Classical Heisenberg spins on the diamond lattice, with J₁ and J₂

The infinite diamond lattice has sites (0,0,0), (1,1,1), repeated with periods (2,2,0), (2,0,2) and (0,2,2), with metric R² = x² + y² + z². Each site has a classical unit vector S in three dimensions, and H = Σ J Sᵢ·Sⱼ, counting each pair once, with couplings labelled by symmetry class.

class | R² | example | pairs per site
1 | 3 | (0,0,0) to (1,1,1) | 2
2 | 8 | (0,0,0) to (2,2,0) | 6

Bound the ground-state energy per site, E₀, for (J₁, J₂) = (8, 1), (−4, 1), (6, 1) and (2, 1).

Upper bounds given as decimals are rounded up. Gaps come from the printed bounds.

The Luttinger–Tisza method relaxes |S| = 1 on every site to ⟨|S|²⟩ = 1 on average. The energy is then a quadratic form in Fourier modes, so E₀ ≥ min λ(k), where λ is the lowest eigenvalue of Λ = ½ Σ J e^(ik·r), summed over the separations r from one sublattice to another. Here k·r = ux + vy + wz, and the sublattices are those of (0,0,0) and (1,1,1). The nonzero upper entries are
Λ₁₁ = Λ₂₂ = 2J₂(cos 2u cos 2v + cos 2u cos 2w + cos 2v cos 2w)
Λ₁₂ = 2J₁(cos u cos v cos w − i sin u sin v sin w)

Symmetric points of the zone, with some exact eigenvalues, are:
k₁ = (0°, 0°, 0°): 6J₂ − 2J₁, 2J₁ + 6J₂
k₂ = (90°, 0°, 0°): −2J₂ (×2)
k₃ = (90°, 45°, 0°): −2J₂ (×2)
k₄ = (45°, 45°, 45°): −J₁, J₁

For (8, 1), in terms of each class's mean C = ⟨Sᵢ·Sⱼ⟩, the energy per site is E = 16C₁ + 6C₂ ≥ −22. A squared sum of the spins a, b, c, … of a cluster is never negative, and averaging it over the cluster's symmetry images constrains these means. Brackets give the classes of its pairs.
On the centred tetrahedron a (0,0,0), b (2,2,0), c (1,1,1), d (2,0,2), e (0,2,2) [ac, bc, cd, ce in class 1; ab, ad, ae, bd, be, de in 2], ⟨|a + b + 4c + d + e|²⟩ = 20 + 32C₁ + 12C₂, so L₁ = 5 + 8C₁ + 3C₂ ≥ 0. So E + 10 = 2L₁ ≥ 0.
In floating point, λ = −10, −2, −2, −8 at the symmetric points. The least found is −10, at k₁.
Collinear spins at azimuth k·r + φ on the site at r (one φ for each sublattice), with k = (0°, 0°, 0°), φ = (0°, 180°), all at polar angle 90° (as whenever none is given), have C = (−1, 1) and E = −10. So E₀ = −10. Relative to the size of the upper bound, the gaps were 120% (bonds) and 0 (squares). The lower bound used only ⟨|S|²⟩ = 1, so it holds for every mode. The uniform mode has eigenvalue 22, so at magnetization M, E ≥ −10 + 32M², and a field h ≥ 64, which adds −hM, saturates the spins.

For (−4, 1), E = −8C₁ + 6C₂ ≥ −14.
On the sites of L₁, ⟨|a + b − 2c + d + e|²⟩ = 8 − 16C₁ + 12C₂, so L₂ = 2 − 4C₁ + 3C₂ ≥ 0. So E + 4 = 2L₂ ≥ 0.
Here λ = −2, −2, −2, −4 at the symmetric points. The least found is −4, at k₄.
Coplanar spins with k = (0°, 0°, 60°), φ = (0°, 0°) have C = (1/2, 0) and E = −4. So E₀ = −4. The gaps were 250% (bonds) and 0 (squares).

For (6, 1), E = 12C₁ + 6C₂ ≥ −18.
On the sites of L₁, L₃ = ⟨|a + b + 3c + d + e|²⟩ = 13 + 24C₁ + 12C₂ ≥ 0. So E + 13/2 = (1/2)L₃ ≥ 0.
Here λ = −6, −2, −2, −6 at the symmetric points. The least found is −13/2, at k = (30°, 30°, 0°).
Coplanar spins with k = (0°, 0°, −41.4°), φ = (0°, 180°) have C = (−0.75011, 0.41689) and E ≤ −6.4999. So −13/2 ≤ E₀ ≤ −6.4999. The gaps were 177% (bonds) and 0.0015% (squares, at the level of rounding).

For (2, 1), E = 4C₁ + 6C₂ ≥ −10.
On the sites of L₁, L₄ = ⟨|a + b + c + d + e|²⟩ = 5 + 8C₁ + 12C₂ ≥ 0. So E + 5/2 = (1/2)L₄ ≥ 0.
Here λ = 2, −2, −2, −2 at the symmetric points. The least found is −5/2, at k = (75°, 30°, 15°).
Coplanar spins with k = (0°, 0°, 75.5°), φ = (0°, 180°) have C = (−0.250380, −0.249746) and E ≤ −2.4999. So −5/2 ≤ E₀ ≤ −2.4999. The gaps were 300% (bonds) and 0.0040% (squares, at the level of rounding).